The dipole polarizability of a harmonic well with a Lorentzian bump, in two dimensions

One particle moves in the 2D continuum with H = −½∇² + V and V = r²/2 + 4/(r² + 1). The positive function ψ = (1 + r²) exp(−r²/2) solves Hψ = Eψ with E = 3, and so is the ground state. For W = r cos φ, bound α = 2⟨Wψ|(H − E)⁻¹|Wψ⟩/⟨ψ|ψ⟩ from both sides, using only averages in ψ. Bounds are rounded outwards. Widths are taken from the printed bounds; other table entries, intermediate steps and diagnostics use unrounded values.

As an exception, percentages come from the printed numbers.

The density ψ² has ⟨r²⟩ = 11/5 and ⟨r⁴⟩ = 38/5. With u = rψ′/ψ, ⟨u²⟩ = 14/5, ⟨u²r²⟩ = 78/5 and ⟨u²r⁴⟩ = 504/5, and by parts ⟨2urᵏ⟩ = −(k + 2)⟨rᵏ⟩. The angular factor Y = cos φ has mean square 1/2, and −r²∇²Y = Y.

For a trial response Fψ, the energy above E is ½⟨|∇F|²⟩, so Hylleraas's principle reads α ≥ ⟨4FW − |∇F|²⟩. With F = f(r)Y this is (1/2)⟨4fr − f′² − f²/r²⟩. The best multiple of r gives Kirkwood's α ≥ (1/2)×(22/5)²/2 = 121/25 = 4.84. Adding r³ gives the matrix [2, 44/5; 44/5, 76] and source v = (22/5, 76/5), so f = 627r/233 − 26r³/233 and α ≥ (1/2)×(11818/1165) = 5909/1165 ≈ 5.0721.

From above, take any flow J that carries the induced charge, −∇·(ψ²J) = 2ψ²W. Then ⟨4FW − |∇F|²⟩ = ⟨|J|² − |J − ∇F|²⟩, so α ≤ ⟨|J|²⟩ (Thomson's principle), with no need for a gap. For J = aY r̂ + br∇Y, any a(r) fixes b = 2r² + ra′ + (1 + 2u)a, and α ≤ (1/2)⟨a² + b²⟩. A purely angular flow gives α ≤ 2⟨r⁴⟩ = 76/5 = 15.2. For a = c, the bound is (1/2)[152/5 − 2×(66/5)c + Bc²], with B = 4×(14/5) − 2 = 46/5. At c = 33/23 it is α ≤ 659/115 ≈ 5.731. Two terms have B = [46/5, 36; 36, 1028/5] and the source 3v, so a = 3351/1861 − 174r²/1861 and α ≤ 50689/9305 ≈ 5.4476.

With n terms on each side (powers 1, 3, 5, 7, … in f, and one lower in a):
n | ms | α ≥ | α ≤ | width/α
1 | 2 | 4.84 | 5.74 | 17%
2 | 4 | 5.07 | 5.45 | 7.4%
3 | 9 | 5.13 | 5.32 | 3.7%
4 | 15 | 5.15 | 5.26 | 2.1%
6 | 43 | 5.163 | 5.199 | 0.70%
8 | 79 | 5.165 | 5.180 | 0.29%
12 | 190 | 5.1666 | 5.1691 | 0.048%

Before rounding, the width is exactly ⟨|J − ∇F|²⟩. The flow accounts for 64% of it at n = 1 and 74% at n = 2. Kirkwood's value, 121/25, is 6.3% too low. Read backwards with the last row, Unsöld's α ≤ 2⟨W²⟩/Δ limits the gap Δ from E to this channel's spectrum to at most 0.4259.